An infinite buckled honeycomb sheet of SnGe, with a cell of 7.9 bohr and model ions

The sheet has two axes of 7.9 bohr at 120°, and each cell holds Sn at (1/3, 2/3, 0.75) and Ge at (2/3, 1/3, −0.75), given as two fractions of those axes and a height z in bohr. The atoms are clamped model ions, with Z = 4, r_c = 1.1 for Sn, and Z = 4, r_c = 0.95 for Ge. They repel as point charges, and attract an electron by −Z[erf(2r/r_c + 2) + erf(2r/r_c − 2)]/2r. Electrons, N = 8 per cell, move in all of three-dimensional space with kinetic energy p²/2 and repulsion 1/r (atomic units). Bound the ground-state energy per cell, e, in the limit of large periodic supercells. Then do the same for a second geometry (checkerboard sheet), with N = 8. That sheet has two perpendicular axes of 7 bohr, and each cell holds Sn at (0, 0, 0) and Ge at (1/2, 1/2, 0), given as two fractions of those axes and a height z in bohr.

Bounds are rounded outwards (lower ones down, upper ones up). Gaps, percentages and bounds on energy differences come from the printed numbers.

From below. Replace the repulsion by erf(r/s)/r with s = 1.9, which is smaller and has a positive Fourier transform. Its energy then lies above its tangent at any reference charge (Onsager). Neutralize each ion by Gaussian clouds ∝ exp(−r²/w²), with the charges Sn 4 (w = 2.3); Ge 4 (w = 1.9). The electrons become independent, and a cloud of charge q adds q erf(r/√(w² + s²))/r to its ion's potential, which makes it short-ranged:

r | 0.6 | 1 | 2 | 4 | 5
Sn | 0.83 | −0.14 | −0.67 | −0.058 | −0.014
Ge | 0.66 | −0.63 | −0.58 | −0.035 | −0.0068

The constants per cell are −N/(s√π) = −2.376 for the electrons' self-energy, −5.139 for the clouds', and 0.572 from the leftover repulsions Σqq′ erfc(d/√(w² + w′² + s²))/d between sites at distance d. They come from these pairs, at unrounded d:

pair | d | number per cell | energy
Sn–Ge | 4.801 | 3 | 0.549
Sn–Sn | 7.900 | 3 | 0.018
Ge–Ge | 7.900 | 3 | 0.004
Sn–Ge | 9.245 | 3 | 0.001
others | – | – | 1×10⁻⁵

Neumann walls can only lower the levels, so cut space at a centred slab of thickness 13. Outside it the potential exceeds −0.0046, so nothing there lies below the Fermi level, −0.0819. Each screened ion's potential is negative from the walls on, so adding its mirror images lowers the potential inside and makes it periodic. Those bands are certified with 1630 cosine and plane waves, where a Schur complement for the others costs 0.0011, and on 100 k-points, where concavity in k costs 0.011. With both allowances they sum to at least −2.049, and the occupied ones, with all but the farthest waves' part of that complement, are:

band | near k = 0 | sampled range | electrons | energy
1 | −0.478 | −0.478 to −0.410 | 2 | −0.877
2 | −0.193 | −0.340 to −0.193 | 2 | −0.585
3 | −0.117 | −0.212 to −0.117 | 2 | −0.339
4 | −0.117 | −0.140 to −0.082 | 2 | −0.235
The energies total −2.036. Concavity, the farthest waves and rounding take off another 0.013.

From above. Take Bloch orbitals that vanish on the walls (1521 waves, periodic parts frozen around each of 25 k-points). Confining the electric field to the slab can only raise its energy (Thomson), which bounds the electrostatics by an Ewald sum over mirror images, whose cores only repel. The freezing damps exchange at separation r by no more than a factor 1 − (r/18)², and what lies beyond is negative and dropped.

trial state | kinetic | ions and Hartree ≤ | exchange ≤ | e ≤ | time
unpolarized | 2.470 | −7.776 | −1.829 | −7.13 | 12 s

The lower bound depends on the clouds as follows, each with its own s. The sums list the three constants in the order above, and gaps are relative to the trial state's exchange energy.

clouds | s | constants + bands | e ≥ | gap to −7.13, over 1.829 | time
points (w = 0) | 2.7 | −1.672 − 6.687 + 0.119 − 1.618 | −9.86 | 149% | 13 s
Sn 4 (w = 2.3); Ge 4 (w = 1.9) | 1.9 | −2.376 − 5.139 + 0.572 − 2.049 | −9.00 | 102% | 11 s

At fixed clouds, s trades two losses, measured here in the best trial state: the dropped repulsion erfc(r/s)/r, mirror images included, and the energy of the density's fluctuations about its mean.

s | dropped repulsion | fluctuations | constants + bands | e ≥
0.85 | 0.150 | 3.61 | −5.310 − 5.888 + 0.292 − 0.443 | −11.35
1.3 | 0.358 | 1.91 | −3.472 − 5.601 + 0.379 − 0.852 | −9.55
1.9 | 0.779 | 1.01 | −2.376 − 5.139 + 0.572 − 2.049 | −9.00
2.4 | 1.25 | 0.658 | −1.881 − 4.739 + 0.811 − 3.353 | −9.17
2.8 | 1.68 | 0.493 | −1.612 − 4.429 + 1.058 − 4.516 | −9.50

The walls can also be moved in. The spreads are the electrons' uncertified rms z.

slab | potential outside ≥ | e ≥ (Neumann) | spread | e ≤ (Dirichlet) | spread
8 | −0.17 | −9.17 | some at the floor | −6.93 | 1.47
11 | −0.022 | −9.01 | 1.68 | −7.11 | 1.64
13 | −0.0046 | −9.00 | 1.66 | −7.13 | 1.69

So −9.00 ≤ e ≤ −7.13, a gap of 0.234 per electron. Per cell it is 102% of the trial exchange energy and 26% of the upper bound's size. Narrowing the slab to 8 costs 0.17 below and 0.20 above, and there the proved floor outside, which is not sharp, limits the Fermi level. At s = 1.9 the two losses make up 41.7% and 54.0% of the gap, and the band sum's allowances 0.6%, which leaves 3.7% for the rest.

The second sheet. With s = 1.9 and the clouds Sn 2.2 (w = 2.3) + 1.8 (w = 2.2); Ge 2.3 (w = 1.9) + 1.7 (w = 2), the pair terms include 0.614 from 4 Sn–Ge at 4.950, 0.035 from 2 Sn–Sn at 7.000 and 0.014 from 2 Ge–Ge at 7.000. In a slab of 12, the floor outside is −0.0040 and the bands fill to −0.0889:

band | parity | near k = 0 | sampled range | electrons | energy
1 | even in z | −0.511 | −0.511 to −0.394 | 2 | −0.915
2 | even in z | −0.179 | −0.373 to −0.179 | 2 | −0.618
3 | even in z | −0.149 | −0.271 to −0.083 | 1.84 | −0.336
4 | even in z | −0.101 | −0.247 to 0.006 | 0.8 | −0.121
5 | odd in z | −0.166 | −0.166 to −0.033 | 1.36 | −0.173
The energies total −2.163. Concavity, the farthest waves and rounding take off another 0.018.

trial state | kinetic | ions and Hartree ≤ | exchange ≤ | e ≤ | time
unpolarized | 2.508 | −7.777 | −1.814 | −7.08 | 5 s

clouds | s | constants + bands | e ≥ | gap to −7.08, over 1.814 | time
points (w = 0) | 2.6 | −1.736 − 6.944 + 0.093 − 1.347 | −9.94 | 158% | 1 s
Sn 4 (w = 2.3); Ge 4 (w = 2) | 1.9 | −2.376 − 5.046 + 0.720 − 2.327 | −9.03 | 107% | 1 s
Sn 2.2 (w = 2.3) + 1.8 (w = 2.2); Ge 2.3 (w = 1.9) + 1.7 (w = 2) | 1.9 | −2.376 − 5.134 + 0.664 − 2.181 | −9.03 | 107% | 1 s

s | dropped repulsion | fluctuations | constants + bands | e ≥
0.85 | 0.154 | 3.63 | −5.310 − 5.875 + 0.323 − 0.464 | −11.33
1.3 | 0.375 | 1.93 | −3.472 − 5.592 + 0.427 − 0.914 | −9.56
1.9 | 0.837 | 1.03 | −2.376 − 5.134 + 0.664 − 2.181 | −9.03
2.4 | 1.36 | 0.679 | −1.881 − 4.736 + 0.962 − 3.606 | −9.27
2.8 | 1.86 | 0.513 | −1.612 − 4.428 + 1.271 − 4.898 | −9.67

slab | potential outside ≥ | e ≥ (Neumann) | spread | e ≤ (Dirichlet) | spread
7 | −0.19 | −9.28 | some at the floor | −6.81 | 1.26
10 | −0.021 | −9.05 | 1.51 | −7.05 | 1.48
12 | −0.0040 | −9.03 | 1.48 | −7.08 | 1.53

So −9.03 ≤ e ≤ −7.08, a gap of 0.244 per electron. Per formula unit, the second energy minus the first lies between −1.90 and 1.92, though the upper bounds alone differ by 0.05.